Borromean windows of AAABC and its parts, in hollow wells

Particles move in the three-dimensional continuum at zero total momentum, with H = Σkᵢpᵢ² + gΣxᵢⱼ v(rᵢⱼ), p = −i∇ and v(r) = −r exp(−r). Here k = ħ²/2m is 1 for A, 1/10 for B and 1 for C, and x is 1.5 for AA, 1 for AB, 1.5 for AC and 0 for BC. Like particles are bosons. For AAA, AAB, AAC, ABC, AAAB, AAAC, AABC and AAABC, numbered as written, bound the critical g above which H has negative spectrum. Which can be bound while none of their parts is?

Bounds are rounded outwards (lower ones down, upper ones up), which can only narrow a proved window. The table's ratios come from the printed bounds, and are also rounded outwards.

Counting nodes at zero energy shows that p² + gv first binds at g₀ ∈ [0.67668, 0.67669]. So a pair binds at g₀(kᵢ + kⱼ)/x, which is in [0.9022, 0.9023] for AA, [0.7443, 0.7444] for AB and [0.9022, 0.9023] for AC.
If the kinetic energy T is at least Σaᵢⱼpᵢⱼ², with each pᵢⱼ conjugate to rᵢⱼ, then H ≥ 0 for g ≤ g₀ min(a/x). The naive shares (kᵢ + kⱼ)/(number of bodies − 1) drop each pair's overall motion, and Hall and Post's (kᵢ + kⱼ)(mᵢ + mⱼ)/Σm do not. Better still, take a simplex with squared edges Dᵢⱼ, put (Dⱼₗ − Dᵢₗ)/2Dᵢⱼ of each spectator's pₗ into pᵢⱼ, match T whenever pᵢ = −pⱼ and the rest vanish, and tune D until a is nearly proportional to x. Shares and their equations are exact rationals, used unrounded, and decimals of a/x are rounded down. In the other direction, a trial state has negative energy above g = ⟨T⟩/⟨−Σxv⟩.

AAA. For AA, the naive a/x = 2/3 gives 0.4511, and Hall and Post's 8/9 gives 0.6014. A Gaussian with ⟨r²⟩ ≈ 32.5 has ⟨T⟩ ≤ 0.2773 and ⟨Σxv⟩ ≤ −0.3128, so its energy is negative from g = 0.8866.

AAB. For AA and AB, the naive a/x = (2/3, 11/20) gives 0.3721, and Hall and Post's (2/9, 1.008) gives only 0.1503. Edges D₁₂ = 67 and D₁₃ = 45 give p₁₂ = (p₁ − p₂)/2 and p₁₃ = (p₁ − p₃)/2 − (11/45)p₂. Matching needs
a₁₂ + 1.1084 a₁₃ ≈ 2
(1/4) a₁₂ + 1.0653 a₁₃ ≈ 1.1
so T ≈ 1.156 p₁₂² + 0.7612 (p₁₃² + p₂₃²). Now a/x ≥ (0.7708, 0.7612), and nothing binds up to 0.5150. A Gaussian with ⟨r²⟩ ≈ (41.7, 28.7) has ⟨T⟩ ≤ 0.1817 and ⟨Σxv⟩ ≤ −0.2372, so its energy is negative from g = 0.7661.

AAC. For AA and AC, the naive a/x = (2/3, 2/3) gives 0.4511, and Hall and Post's (8/9, 8/9) gives 0.6014. Edges D₁₂ = 1 and D₁₃ = 1 give p₁₂ = (p₁ − p₂)/2 and p₁₃ = (p₁ − p₃)/2. Matching needs
a₁₂ + (1/2) a₁₃ = 2
(1/4) a₁₂ + (5/4) a₁₃ = 2
so T = (4/3) p₁₂² + (4/3) (p₁₃² + p₂₃²). Now a/x ≥ (8/9, 8/9), and nothing binds up to 0.6014. A Gaussian with ⟨r²⟩ ≈ (32.5, 32.5) has ⟨T⟩ ≤ 0.2773 and ⟨Σxv⟩ ≤ −0.3128, so its energy is negative from g = 0.8866.

ABC. For AB and AC, the naive a/x = (11/20, 2/3) gives 0.3721, and Hall and Post's (1.008, 2/9) gives only 0.1503. Edges D₁₂ = 38, D₁₃ = 121 and D₂₃ = 109 give p₁₂ = (p₁ − p₂)/2 − (3/19)p₃, p₁₃ = (p₁ − p₃)/2 + (71/242)p₂ and p₂₃ = (p₂ − p₃)/2 + (83/218)p₁. Matching needs
a₁₂ + 0.0427 a₁₃ + 0.0142 a₂₃ ≈ 1.1
0.4328 a₁₂ + a₁₃ + 0.7757 a₂₃ ≈ 2
0.1170 a₁₂ + 0.6295 a₁₃ + a₂₃ ≈ 1.1
so T ≈ 1.034 p₁₂² + 1.550 p₁₃² + 0.003387 p₂₃². Now a/x ≥ (1.033, 1.033), and nothing binds up to 0.6990. A Gaussian with ⟨r²⟩ ≈ (24.8, 47.3, 45.6) has ⟨T⟩ ≤ 0.1694 and ⟨Σxv⟩ ≤ −0.1600, so its energy is negative from g = 1.0588.

AAAB. For AA and AB, the naive a/x = (4/9, 11/30) gives 0.2481, and Hall and Post's (8/39, 0.9307) gives only 0.1388. Edges D₁₂ = 47 and D₁₄ = 31 give p₁₂ = (p₁ − p₂)/2 and p₁₄ = (p₁ − p₄)/2 − (8/31)(p₂ + p₃). Matching needs
(3/2) a₁₂ + 1.1493 a₁₄ ≈ 2
(1/2) a₁₂ + 1.1171 a₁₄ ≈ 1.1
so T ≈ 0.8810 (p₁₂² + p₁₃² + p₂₃²) + 0.5904 (p₁₄² + p₂₄² + p₃₄²). Now a/x ≥ (0.5873, 0.5904), and nothing binds up to 0.3974. A Gaussian with ⟨r²⟩ ≈ (39.5, 26.9) has ⟨T⟩ ≤ 0.2991 and ⟨Σxv⟩ ≤ −0.5065, so its energy is negative from g = 0.5906.

AAAC. For AA and AC, the naive a/x = (4/9, 4/9) gives 0.3007, and Hall and Post's (2/3, 2/3) gives 0.4511. Edges D₁₂ = 1 and D₁₄ = 1 give p₁₂ = (p₁ − p₂)/2 and p₁₄ = (p₁ − p₄)/2. Matching needs
(3/2) a₁₂ + (1/2) a₁₄ = 2
(1/2) a₁₂ + (3/2) a₁₄ = 2
so T = (p₁₂² + p₁₃² + p₂₃²) + (p₁₄² + p₂₄² + p₃₄²). Now a/x ≥ (2/3, 2/3), and nothing binds up to 0.4511. A Gaussian with ⟨r²⟩ ≈ (32.5, 32.5) has ⟨T⟩ ≤ 0.4159 and ⟨Σxv⟩ ≤ −0.6257, so its energy is negative from g = 0.6647.

AABC. For AA, AB and AC, the naive a/x = (4/9, 11/30, 4/9) gives 0.2481, and Hall and Post's (8/39, 0.9307, 8/39) gives only 0.1388. Edges D₁₂ = 65, D₁₃ = 45, D₁₄ = 91 and D₃₄ = 77 give p₁₂ = (p₁ − p₂)/2, p₁₃ = (p₁ − p₃)/2 − (2/9)p₂ − (7/45)p₄, p₁₄ = (p₁ − p₄)/2 + (1/7)p₂ + (16/91)p₃ and p₃₄ = (p₃ − p₄)/2 + (23/77)(p₁ + p₂). Matching needs
a₁₂ + 1.0432 a₁₃ + (25/98) a₁₄ ≈ 2
(1/4) a₁₂ + 1.0772 a₁₃ + 0.1062 a₁₄ + 0.0405 a₃₄ ≈ 1.1
(1/4) a₁₂ + 0.4342 a₁₃ + 1.4133 a₁₄ + 0.6379 a₃₄ ≈ 2
0.2373 a₁₃ + 0.9135 a₁₄ + a₃₄ ≈ 1.1
so T ≈ 1.028 p₁₂² + 0.6817 (p₁₃² + p₂₃²) + 1.022 (p₁₄² + p₂₄²) + 0.005109 p₃₄². Now a/x ≥ (0.6855, 0.6816, 0.6810), and nothing binds up to 0.4608. A Gaussian with ⟨r²⟩ ≈ (34.4, 25.1, 42.8, 37.2) has ⟨T⟩ ≤ 0.2979 and ⟨Σxv⟩ ≤ −0.4328, so its energy is negative from g = 0.6884.

AAABC. For AA, AB and AC, the naive a/x = (1/3, 11/40, 1/3) gives 0.1860, and Hall and Post's (4/21, 0.8642, 4/21) gives only 0.1288. Edges D₁₂ = 56, D₁₄ = 38, D₁₅ = 70 and D₄₅ = 56 give p₁₂ = (p₁ − p₂)/2, p₁₄ = (p₁ − p₄)/2 − (9/38)(p₂ + p₃) − (7/38)p₅, p₁₅ = (p₁ − p₅)/2 + (1/10)(p₂ + p₃) + (9/70)p₄ and p₄₅ = (p₄ − p₅)/2 + (2/7)(p₁ + p₂ + p₃). Matching needs
(3/2) a₁₂ + 1.0859 a₁₄ + (8/25) a₁₅ ≈ 2
(1/2) a₁₂ + 1.1385 a₁₄ + 0.1396 a₁₅ + 0.0459 a₄₅ ≈ 1.1
(1/2) a₁₂ + (9/19) a₁₄ + (43/25) a₁₅ + 0.6173 a₄₅ ≈ 2
0.2992 a₁₄ + 1.1853 a₁₅ + a₄₅ ≈ 1.1
so T ≈ 0.7864 (p₁₂² + p₁₃² + p₂₃²) + 0.5240 (p₁₄² + p₂₄² + p₃₄²) + 0.7855 (p₁₅² + p₂₅² + p₃₅²) + 0.01218 p₄₅². Now a/x ≥ (0.5242, 0.5240, 0.5236), and nothing binds up to 0.3543. A Gaussian with ⟨r²⟩ ≈ (34.9, 24.7, 40.9, 33.4) has ⟨T⟩ ≤ 0.4260 and ⟨Σxv⟩ ≤ −0.8077, so its energy is negative from g = 0.5275.

Sums of correlated Gaussians (their number and time in brackets) give upper bounds. A cluster also has negative spectrum once any part of it does, which gives the better upper bound 0.7444 for ABC (from AB). The last column is the critical g relative to the g at which one of the cluster's pairs first binds, so it is at most 1.
cluster | critical g ≥ | ≤, small basis | ≤, large basis | ratio
AAA | 0.6014 | 0.7189 (8, 0.3 s) | 0.7181 (32, 3.9 s) | [0.666, 0.796]
AAB | 0.5150 | 0.6219 (8, 0.1 s) | 0.6186 (32, 1.7 s) | [0.691, 0.832]
AAC | 0.6014 | 0.7221 (8, 0.2 s) | 0.7181 (32, 1.7 s) | [0.666, 0.796]
ABC | 0.6990 | 0.7627 (8, 0.1 s) | 0.7458 (32, 0.6 s) | [0.939, 1.000]
AAAB | 0.3974 | 0.5090 (6, 0.2 s) | 0.5058 (28, 6.2 s) | [0.533, 0.680]
AAAC | 0.4511 | 0.5758 (6, 0.4 s) | 0.5720 (28, 6.6 s) | [0.499, 0.635]
AABC | 0.4608 | 0.5848 (10, 0.3 s) | 0.5800 (48, 7.4 s) | [0.619, 0.780]
AAABC | 0.3543 | 0.4675 (6, 0.5 s) | 0.4633 (28, 14 s) | [0.475, 0.623]
AAA is bound with no bound part for 0.7181 < g ≤ 0.9022. AAB is bound with no bound part for 0.6186 < g ≤ 0.7443. AAC is bound with no bound part for 0.7181 < g ≤ 0.9022. For ABC no window below the pair's 0.7443 is proved. AAAB is bound with no bound part for 0.5058 < g ≤ 0.5150. AAAC is bound with no bound part for 0.5720 < g ≤ 0.6014. AABC has negative spectrum before any pair does, but AAB is only excluded up to 0.5150, so which of them binds first is undecided. AAABC has negative spectrum before any pair does, but AAAB is only excluded up to 0.3974, so which of them binds first is undecided.